Hydrogen in a hard sphere with a trigonal field and a magnetic field

In atomic units and without spin, H = ½(p + A)² − 1/r + 0.1(x³ − 3xy²), with A = 0.45(−y, x, 0), in the continuum ball r < 3, with ψ = 0 at its wall. Enclose E, the lowest level with L_z ≡ 1 mod 3 and odd parity in z. Levels are counted within that sector.

Bounds are rounded outwards (lower ones and floors down, upper ones up). Gaps come from the printed numbers.

Split off U = 0.1(x³ − 3xy²) + 0.10125(x² + y²), which is at least −2.7 in the ball. The rest, including 0.45L_z, separates, and local energies bound its first levels:
level | orbital (m) | at least | with U = −2.7
1 | 4f (−2) | 1.303 | −1.397
2 | 3d (1) | 1.742 | −0.958
3 | 7i (−5) | 3.439 | 0.739
4 | 6h (−2) | 3.498 | 0.798
5 | 5g (1) | 3.687 | 0.987
6 | 4d (1) | 4.359 | 1.659
7 | 5f (−2) | 4.505 | 1.805
8 | 7i (1) | 6.139 | 3.439

Try f = r²(3 − r)Y(2, 1), where Y(ℓ, m) are normalized spherical harmonics with Condon–Shortley signs.
  (x³ − 3xy²)Y(2, 1) = r³[−(2√7/21)Y(3, −2) − (4√231/231)Y(5, 4) + (2√77/231)Y(5, −2)], and ⟨r³⟩ = 567/55.
  (x² + y²)Y(2, 1) = r²[(4/7)Y(2, 1) − (2√6/21)Y(4, 1)], and ⟨r²⟩ = 252/55.
With ⟨½p²⟩ = 2 and ⟨1/r⟩ = 1/2, ⟨H⟩ ≈ 2 − 0.5 + 0.45 + 0.26509, so E ≤ 2.216, and the variance is 2.136. Temple's bound E ≥ ⟨H⟩ − variance/(ρ − ⟨H⟩) needs a floor ρ under level 2 but above ⟨H⟩, and −0.958 is too low.

To raise it, replace U by sU − 2.7(1 − s), so that every level rises with s. A floor ρ for one level then stays valid at larger s. There, each negative root of (H − ρ)v = μ(H − ρ)²v in a basis gives a floor ρ + 1/μ for one of the levels below (Lehmann). With 225 polynomials, and each s chosen beforehand from their Ritz values:
s | floor used | new floors, from level 1 | seconds, given the matrices
0.5 | 3.439 for level 8 | 0.057, 0.520, 2.140, 2.348, 2.517, 3.063, 3.324 | 0.02
0.55 | 3.324 for level 7 | 0.198, 0.669, 2.274, 2.500, 2.674, 3.201 | 0.02
0.7 | 3.201 for level 6 | 0.619, 1.118, 2.673, 2.951, 3.149 | 0.01
0.75 | 3.149 for level 5 | 0.758, 1.268, 2.805, 3.100 | 0.01
0.85 | 3.100 for level 4 | 1.035, 1.568, 3.069 | 0.01
1 | 3.069 for level 3 | 1.447, 2.018 | 0.01
With ρ = 2.018 as the floor for level 2, the single function f still gives nothing. Three orthogonal functions, each normalized, do better:
function | row of H | row of H² | coefficient
r²(3 − r)Y(2, 1) | 2.21509, −0.28005, −0.08328 | 7.0424, −1.5636, −1.5608 | 2
r³(3 − r)Y(3, −2) | −0.28005, 2.04770, 1.46309 | −1.5636, 9.6737, 24.7792 | 15
r³(3 − r)(r − 9/4)Y(3, −2) | −0.08328, 1.46309, 6.32505 | −1.5608, 24.7792, 92.9823 | −4
That mixture has ⟨H⟩ ≈ 379.75234/245 ≈ 1.55001, ⟨H²⟩ ≈ 650.1217/245 ≈ 2.6536 and variance 0.251, so 1.01 ≤ E ≤ 1.56.

Lehmann's lower bound is Temple's for the best mixture. Here it and Ritz's upper bound use polynomials in r, x, y and z that vanish at the wall, and Δ ≈ 0.570 is the distance to level 2.
degree | functions | Lehmann from 2.018 | Ritz | gap/Δ | seconds, given the matrices
3 | 1 | no bound | 2.216 | – | 0.004
4 | 3 | 0.0 | 1.8 | 3.2 | 0.004
5 | 6 | 1.25 | 1.49 | 0.42 | 0.004
6 | 11 | 1.32 | 1.49 | 0.30 | 0.004
7 | 18 | 1.429 | 1.463 | 0.060 | 0.005
9 | 39 | 1.4453 | 1.4486 | 0.0058 | 0.006
11 | 72 | 1.44745 | 1.44793 | 8.4e-4 | 0.008
13 | 120 | 1.447856 | 1.447912 | 9.8e-5 | 0.01
16 | 225 | 1.44790905 | 1.44790933 | 4.9e-7 | 0.03
The first floor, −0.958, is below E itself.

The best function has ⟨x³ − 3xy²⟩ ≈ −2.46 (f has 0) and ⟨x² + y²⟩ ≈ 2.81 (f has 2.62), and its largest weights are 0.8407 on Y(3, −2), 0.1419 on Y(2, 1), 0.0146 on Y(6, −5), 0.0022 on Y(4, 1) and 4.6e-4 on Y(5, 4) (uncertified).

Scaling the applied fields:
factor | steps in s | level 2's floor before | after | lower | upper
0.1 | 1 | 1.843 | 2.116 | 1.33919 | 1.33920
0.3 | 1 | 1.123 | 1.961 | 1.43779 | 1.43780
0.7 | 3 | −0.283 | 1.839 | 1.55042 | 1.55043
1 | 6 | −0.958 | 2.018 | 1.44790 | 1.44791
1.3 | 8 | −1.633 | 1.880 | 1.33523 | 1.33524